CH₃⁸⁺ as an even chain: a lower bound from the local energy, built term by term

An electron moves around these fixed nuclei, with positions (x, y, z) in bohr:
  1: charge 6 at (0, 0, −0.011)
  2: charge 1 at (0, 0, 0.389)
  3: charge 1 at (0, 0, 0.789)
  4: charge 1 at (0, 0, 1.189)
E is the ground-state energy. In atomic units, without the constant repulsion between the nuclei, H = −∇²/2 + V, where V is the sum over the nuclei of −(charge)/(distance from the nucleus). Write Δ for ∇².
A variational calculation with many Gaussians gives E ≈ −22.618 (computed). The task is to prove a lower bound without a basis set.

Terms that are alike share a coefficient, and are written as sums:
  Σ is over all the nuclei
  Σ_A is over nucleus 1
  Σ_B is over nucleus 2
  Σ_C is over nucleus 3
  Σ_D is over nucleus 4
  Σ_K is over the pair (1, 2), 0.40 apart
  Σ_L is over the pair (2, 3), 0.40 apart
  Σ_M is over the pair (3, 4), 0.40 apart
Inside a sum, a is the electron's distance from the first nucleus and b from the second. So |∇a| = 1 and Δa = 2/a, and c = ∇a·∇b is the cosine of the angle between the directions to the two nuclei. Also r² = x² + y² + z².

The local energy of φ = exp(−S) is
  W = Hφ/φ = V + ΔS/2 − |∇S|²/2.
For any state ψ, integration by parts gives ⟨ψ|H − W|ψ⟩ = ∫|∇ψ − ψ∇φ/φ|²/2 ≥ 0, so E ≥ inf W (Barta's inequality). Here S must be finite inside the region. It may have cusps, but no kink across a surface, which would add a delta function to W. W is concave in the coefficients of S, so optimizing them is a convex problem with one constraint for each configuration, and only a few constraints are active. Adding a multiple of f to S changes W at the rate Δf/2 − ∇S·∇f. It can raise the best bound by at most its coefficient times the sum of these rates, weighted by the active constraints' Lagrange multipliers. Limits are for ε → 0⁺. Where W diverges, the constraint is that its leading coefficient is not negative, and the rates are those of that coefficient. The rates use the printed coefficients. Multipliers and optimized values are only computed. The multipliers add up to 1, apart from those where W diverges, and negligible ones are left out. “Proved” means that W ≥ the bound was verified for all configurations by interval arithmetic on boxes, with 1/r as a coordinate far away, and with each pole bounded through its coefficient. Proved bounds are rounded down, and the gaps and their percentages come from the bounds and E as printed.

Start with S = α Σ_A(a) + β Σ_B(a) + γ Σ_C(a) + δ Σ_D(a), a product of orbitals on all the nuclei. W's poles at the nuclei must not be negative, so α ≥ 6, β ≥ 1, γ ≥ 1 and δ ≥ 1. But far away all the ∇a are parallel, so |∇S|² tends to at least 81, and the best bound is only −81/2. S needs each cusp only near its own nucleus.

Each new term comes from a scan of simple ones, with additive constants sized from the variational calculation. Every candidate in turn is added, with all the coefficients roughly optimized, and one is picked by how close its bound comes to the computed E, with a penalty for a long formula. The other candidates shown are sampled afterwards, favouring those that gain, but leaving out any that beat it or nearly tie. Pairs of the candidates shown are tried too, though some may be skipped. A pair is kept only if it looks clearly better than those tried that include the term picked and have no tiny coefficient. The search also tries dropping a term that it added earlier, or changing any additive constant in it. These tries are reported only when they are adopted.

Round 1. About 330 candidates are tried for a term ηf, including these:
  f = Σ_L(ln(a² + b²)), Δf = Σ_L(12/(a² + b²) − 4a²/(a² + b²)² − 4b²/(a² + b²)² − 8abc/(a² + b²)²).
  f = ln(30 Σ_A(exp(−3a)) + Σ_B(exp(−3a)) + Σ_C(exp(−3a)) + Σ_D(exp(−3a))).
  f = ln(Σ_A(exp(−5a)) + Σ_B(exp(−5a)) + Σ_C(exp(−5a)) + 0.7 Σ_D(exp(−5a))).
  f = ln(Σ_A(exp(−5a)) + Σ_B(exp(−5a)) + Σ_C(exp(−5a)) + 0.5 Σ_D(exp(−5a))).
With all the coefficients optimized again:
  f | best η | bound
  Σ_L(ln(a² + b²)) | no gain (meaning under about 1% of what is left to gain)
  ln(30 Σ_A(exp(−3a)) + Σ_B(exp(−3a)) + Σ_C(exp(−3a)) + Σ_D(exp(−3a))) | −3.6 | −22.89
  ln(Σ_A(exp(−5a)) + Σ_B(exp(−5a)) + Σ_C(exp(−5a)) + 0.7 Σ_D(exp(−5a))) | −0.28 | −23.27
  ln(Σ_A(exp(−5a)) + Σ_B(exp(−5a)) + Σ_C(exp(−5a)) + 0.5 Σ_D(exp(−5a))) | −0.28 | −23.27
Keep ln(30 Σ_A(exp(−3a)) + Σ_B(exp(−3a)) + Σ_C(exp(−3a)) + Σ_D(exp(−3a))), so that S = α Σ_A(a) + β Σ_B(a) + γ Σ_C(a) + δ Σ_D(a) + η ln(30 Σ_A(exp(−3a)) + Σ_B(exp(−3a)) + Σ_C(exp(−3a)) + Σ_D(exp(−3a))).
With η = −3.6, δ = −0.3, γ = 0.45, β = −0.03 and α = −4.6, E ≥ −22.9 is proved, which leaves a gap of 0.28 to the computed E.
At the optimum, the active constraints are:
  (1) (0.22, 0, 0.12), 0.26 from nucleus 1: multiplier 0.702
  (2) (0, 0, −0.103), 0.092 from nucleus 1: multiplier 0.29
  (3) (0, 0, 0.35), 0.039 from nucleus 2: multiplier 0.008

Round 2. About 320 candidates are tried for a term ζf, including these:
  f = ln(Σ(exp(−12a))), for which, with m for the sum, ∇m = Σ((−12 exp(−12a))∇a), Δm = Σ((144 − 24/a) exp(−12a)) and Δf = Δm/m − |∇m|²/m².
  f = Σ_A(a²/(0.5 + a)), Δf = Σ_A(6/(0.5 + a) − 6a/(0.5 + a)² + 2a²/(0.5 + a)³).
  f = Σ_M((a − b)³), Δf = Σ_M(−6a²/b + 30a + 6b²/a − 30b − 12ac + 12bc).
  f = Σ_K(a/(0.5 + b)), Δf = Σ_K(2/(a(0.5 + b)) − 2a/(b(0.5 + b)²) − 2c/(0.5 + b)² + 2a/(0.5 + b)³).
  f = ln(0.2 Σ_A(exp(−3a)) + Σ_B(exp(−3a)) + Σ_C(exp(−3a)) + Σ_D(exp(−3a))).
One more from the sample is left out, because its weighted sum of rates is unreliable.
With all the coefficients optimized again:
  f | rates at (1), (2), (3) | weighted sum | best ζ | bound
  ln(Σ(exp(−12a))) | 36, −54, −340 | 6.9 | 0.0041 | −22.874
  Σ_A(a²/(0.5 + a)) | −0.50, 2.5, −0.25 | 0.37 | 0.20 | −22.826
  Σ_M((a − b)³) | −0.0847, 0.167, 0.521 | −0.0069 | −1.7 | −22.877
  Σ_K(a/(0.5 + b)) | −2.6, 4.1, −33 | −0.90 | −0.28 | −22.713
  ln(0.2 Σ_A(exp(−3a)) + Σ_B(exp(−3a)) + Σ_C(exp(−3a)) + Σ_D(exp(−3a))) | −2.3, 4.9, −64 | −0.71 | −0.066 | −22.856
Keep Σ_K(a/(0.5 + b)), so that S = α Σ_A(a) + β Σ_B(a) + γ Σ_C(a) + δ Σ_D(a) + η ln(30 Σ_A(exp(−3a)) + Σ_B(exp(−3a)) + Σ_C(exp(−3a)) + Σ_D(exp(−3a))) + ζ Σ_K(a/(0.5 + b)).
With ζ = −0.28, η = −2.6, δ = 0.3, γ = −0.28, β = 0.1124 and α = −1.366, E ≥ −22.717 is proved, which leaves a gap of 0.099.
At the optimum, the active constraints are:
  (1) (0, 0, −0.134), 0.12 from nucleus 1: multiplier 0.41
  (2) (0.34, 0, 0.26), 0.36 from nucleus 2: multiplier 0.36
  (3) (0, 0, 0.12), 0.13 from nucleus 1: multiplier 0.23

Round 3. About 320 candidates are tried for a term κf, including these:
  f = ln(Σ_A(exp(−3a)) + Σ_B(exp(−3a)) + Σ_C(exp(−3a)) + 30 Σ_D(exp(−3a))).
  f = z/√(0.05 + r²), Δf = 3r²z/((0.05 + r²)²√(0.05 + r²)) − 5z/((0.05 + r²)√(0.05 + r²)).
  f = ln(Σ(exp(−5a))), for which, with m for the sum, ∇m = Σ((−5 exp(−5a))∇a), Δm = Σ((25 − 10/a) exp(−5a)) and Δf = Δm/m − |∇m|²/m².
  f = Σ_A(1/(0.1 + a²)), Δf = Σ_A(8a²/(0.1 + a²)³ − 6/(0.1 + a²)²).
  f = ln(0.03 Σ_A(exp(−12a)) + Σ_B(exp(−12a)) + Σ_C(exp(−12a)) + Σ_D(exp(−12a))).
  f = ln(0.03 Σ_A(exp(−8a)) + Σ_B(exp(−8a)) + Σ_C(exp(−8a)) + Σ_D(exp(−8a))).
With all the coefficients optimized again:
  f | rates at (1), (2), (3) | weighted sum | best κ | bound
  ln(Σ_A(exp(−3a)) + Σ_B(exp(−3a)) + Σ_C(exp(−3a)) + 30 Σ_D(exp(−3a))) | 6.2, −1.7, −14 | −1.3 | −0.045 | −22.666
  z/√(0.05 + r²) | 34, −3.7, −32 | 5.2 | 0.017 | −22.665
  ln(Σ(exp(−5a))) | −4.7, 11, −12 | −0.73 | −0.033 | −22.696
  Σ_A(1/(0.1 + a²)) | −69, 56, −73 | −25 | −0.00072 | −22.697
  ln(0.03 Σ_A(exp(−12a)) + Σ_B(exp(−12a)) + Σ_C(exp(−12a)) + Σ_D(exp(−12a))) | −5.5, 11, −65 | −13 | −0.0030 | −22.685
  ln(0.03 Σ_A(exp(−8a)) + Σ_B(exp(−8a)) + Σ_C(exp(−8a)) + Σ_D(exp(−8a))) | 15, 6.5, −59 | −5.1 | −0.0089 | −22.683
Keep z/√(0.05 + r²), so that S = α Σ_A(a) + β Σ_B(a) + γ Σ_C(a) + δ Σ_D(a) + η ln(30 Σ_A(exp(−3a)) + Σ_B(exp(−3a)) + Σ_C(exp(−3a)) + Σ_D(exp(−3a))) + ζ Σ_K(a/(0.5 + b)) + κz/√(0.05 + r²).
With κ = 0.017, ζ = −0.18, η = −2.32, δ = 0.12, γ = 0.03, β = 0.073 and α = −0.656, E ≥ −22.667 is proved, which leaves a gap of 0.049.
At the optimum, the active constraints are:
  (1) (0.35, 0, 0.19), 0.40 from nuclei 1 and 2: multiplier 0.334
  (2) (0.11, 0, 0.15), 0.19 from nucleus 1: multiplier 0.3
  (3) (0, 0, −0.31), 0.30 from nucleus 1: multiplier 0.25
  (4) (0, 0, −0.05), 0.039 from nucleus 1: multiplier 0.11
  (5) (0.12, 0, 0.34), 0.13 from nucleus 2: multiplier 0.006

Round 4. About 320 candidates are tried for a term νf, including these:
  f = z/(0.01 + r²)², Δf = 24r²z/(0.01 + r²)⁴ − 20z/(0.01 + r²)³.
  f = Σ_K(b/(0.5 + a)), Δf = Σ_K(2/(b(0.5 + a)) − 2b/(a(0.5 + a)²) − 2c/(0.5 + a)² + 2b/(0.5 + a)³).
  f = Σ_K((a − b)⁴), Δf = Σ_K(8(a − b)³/a − 8(a − b)³/b + 24(1 − c)(a − b)²).
  f = ln(Σ(exp(−12a))).
  f = ln(Σ(exp(−6a))), for which, with m for the sum, ∇m = Σ((−6 exp(−6a))∇a), Δm = Σ((36 − 12/a) exp(−6a)) and Δf = Δm/m − |∇m|²/m².
With all the coefficients optimized again:
  f | rates at (1), (2), (3), (4), (5) | weighted sum | best ν | bound
  z/(0.01 + r²)² | 340, 3600, −1700, 200000, 810 | 23000 | 0.00000091 | −22.6489
  Σ_K(b/(0.5 + a)) | 0.50, 11, −3.1, −37, 8.9 | −1.3 | −0.018 | −22.6557
  Σ_K((a − b)⁴) | 0.0000058, 0.093, −0.49, −6.0, 0.20 | −0.75 | −0.034 | −22.6494
  ln(Σ(exp(−12a))) | 45, 26, 37, −230, −71 | 6.4 | 0.0014 | −22.6601
  ln(Σ(exp(−6a))) | 17.1, −0.932, 19.4, −103, −25.4 | −1.2 | −0.0059 | −22.6628
Keep z/(0.01 + r²)², so that S = α Σ_A(a) + β Σ_B(a) + γ Σ_C(a) + δ Σ_D(a) + η ln(30 Σ_A(exp(−3a)) + Σ_B(exp(−3a)) + Σ_C(exp(−3a)) + Σ_D(exp(−3a))) + ζ Σ_K(a/(0.5 + b)) + κz/√(0.05 + r²) + νz/(0.01 + r²)².
With ν = 0.0000009, κ = 0.015, ζ = −0.183, η = −2.32, δ = 0.1, γ = 0.048, β = 0.069 and α = −0.6588, E ≥ −22.651 is proved, which leaves a gap of 0.033.

In all, S = −0.6588 Σ_A(a) + 0.069 Σ_B(a) + 0.048 Σ_C(a) + 0.1 Σ_D(a) − 2.32 ln(30 Σ_A(exp(−3a)) + Σ_B(exp(−3a)) + Σ_C(exp(−3a)) + Σ_D(exp(−3a))) − 0.183 Σ_K(a/(0.5 + b)) + 0.015z/√(0.05 + r²) + 0.0000009z/(0.01 + r²)²
gives E ≥ −22.651. The gap is 0.15% of the binding energy, −E.